Three qubits on a chain with ZZ coupling, and one mode with transverse coupling

With Pauli matrices X, Y, Z and an untruncated oscillator a, in units of a's quantum,
H = 0.5(Z₁ + Z₂ + Z₃) + 0.5(Z₁Z₂ + Z₂Z₃) + a†a + (X₁ + X₂ + X₃)(a + a†).
Bound the ground energy E from below, by sums of squares and by constraints on the ground state's moments.

Bounds are rounded outwards (lower ones down, upper ones up). Gaps and percentages come from the printed numbers, unless stated otherwise.

H is real and commutes with Z₁Z₂Z₃(−1)^(a†a) and the relabelling (3 → 1, 1 → 3). A Ritz state with up to 40 quanta gives E ≤ −9.0787826, which is S ≈ 7.58 below the uncoupled level at −1.500. Dropping the square A†A with A = X₁ + X₂ + X₃ + a leaves −3 + 0.5(Z₁ + Z₂ + Z₃) − 2(X₁X₂ + X₁X₃ + X₂X₃) + 0.5(Z₁Z₂ + Z₂Z₃), so E ≥ −9.2381, a gap of 0.021 S.

Any other squares A†A may be dropped too, if what remains acts on the qubits alone. Letting A combine a, a† and qubit operators of the same symmetry gives −9.0961, closing 89% of that gap. Further terms in A, the best pair first, with the runners-up in brackets:
X₁X₃a and X₁X₃a†: −9.0809, 99% closed (in their place, the pair with Z₁Z₂Z₃a would reach about −9.0849 and that with Y₁Z₂Y₃a −9.0850).

Allowing every A that is linear in the oscillator is the same as minimizing ⟨H⟩ over moments of degree 2 with all ⟨A†A⟩ ≥ 0, and gives −9.0801. An eigenstate also has ⟨[H, O]⟩ = 0, which that optimum violates. Of the most violated cases, these four gain most, with shares from unrounded bounds:
[H, Z₁X₂a] = −Z₁ − iY₁X₂ − Z₁X₂X₃ + iY₂a − Z₁X₂a + iZ₁Y₂a + iZ₁Y₂Z₃a − 2i(Y₁X₂a² + Y₁X₂a†a) has the mean −0.15. Imposed alone, it closes 58% of what is left.
[H, X₁Z₃a] = −Z₃ − iX₁Y₃ − X₁X₂Z₃ − X₁Z₃a + iY₁Z₃a + iY₁Z₂Z₃a − 2i(X₁Y₃a² + X₁Y₃a†a) has the mean −0.15. Imposed alone, it closes 56% of what is left.
[H, X₁Y₂Y₃a] = −Y₂Y₃ + i(X₁Y₂Z₃ + X₁Z₂Y₃) − i(X₁X₂Y₃a + X₁Y₂X₃a − Y₁Y₂Y₃a) − X₁Y₂Y₃a + 2i(X₁Y₂Z₃a² + X₁Y₂Z₃a†a + X₁Z₂Y₃a² + X₁Z₂Y₃a†a) has the mean 0.16. Imposed alone, it closes 43% of what is left.
[H, X₁Z₂Z₃a] = −Z₂Z₃ − i(X₁Y₂Z₃ + X₁Z₂Y₃) + iY₁Z₃a − X₁Z₂Z₃a + iY₁Z₂Z₃a − 2i(X₁Y₂Z₃a² + X₁Y₂Z₃a†a + X₁Z₂Y₃a² + X₁Z₂Y₃a†a) has the mean −0.14. Imposed alone, it closes 39% of what is left.
A ground state has ⟨O†[H, O]⟩ ≥ 0 as well, since O cannot lower its energy. One case limits the fourth moment:
O = a²: ⟨2(X₁a†²a + X₂a†²a + X₃a†²a) + 2a†²a²⟩ ≤ 0.

In the table O runs over the products whose commutator fits the degree, and ⟨Oᵢ†[H, Oⱼ]⟩ is a positive matrix. A row keeps the bound from a subset of its constraints if that came out higher.
constraints | moments | lower bound | gap/S | time
degree 2: squares | 67 | −9.0801 | 1.7e-4 | 30 ms
and [H, O] | 67 | −9.078811 | 3.7e-6 | 30 ms
and O†[H, O] | 67 | −9.078811* | 3.7e-6 | 0.2 s
degree 4: squares alone | 161 | −9.0801 | 1.7e-4 | 0.2 s
and O†[H, O] for O = a² | 161 | −9.07902 | 3.1e-5 | 0.1 s
and [H, O] | 161 | −9.0787867 | 5.4e-7 | 0.2 s
and O†[H, O] | 161 | −9.0787867* | 5.4e-7 | 3 s
*Proved, but the solver was too inaccurate to tell whether these constraints give more.
Squares of degree 4 alone gain nothing, as their quartic terms cannot cancel. The solver's residuals are bounded with the ground state's ‖aᵏψ‖ ≤ 3ᵏ, which follows from taking those powers for O. Maximizing ⟨H⟩ under the last row's constraints gives E ≤ −9.07817 with no trial state.

With ⟨H⟩ held below the Ritz bound, the sixth row encloses these moments of the equal mixture of ground states:
moment | first row's optimum (uncertified) | proved
⟨Z₁⟩ | −0.080 | [−0.0792, −0.0790]
⟨Z₂⟩ | −0.069 | [−0.0712, −0.0711]
⟨Z₁Z₂⟩ | −0.039 | [−0.0367, −0.0366]
⟨X₁a⟩ | −2.975 | [−2.9756, −2.9754]
⟨X₂a⟩ | −2.974 | [−2.9747, −2.9745]
⟨a²⟩ | 8.923 | [8.9254, 8.9257]
⟨a†a⟩ | 8.920 | [8.9233, 8.9239]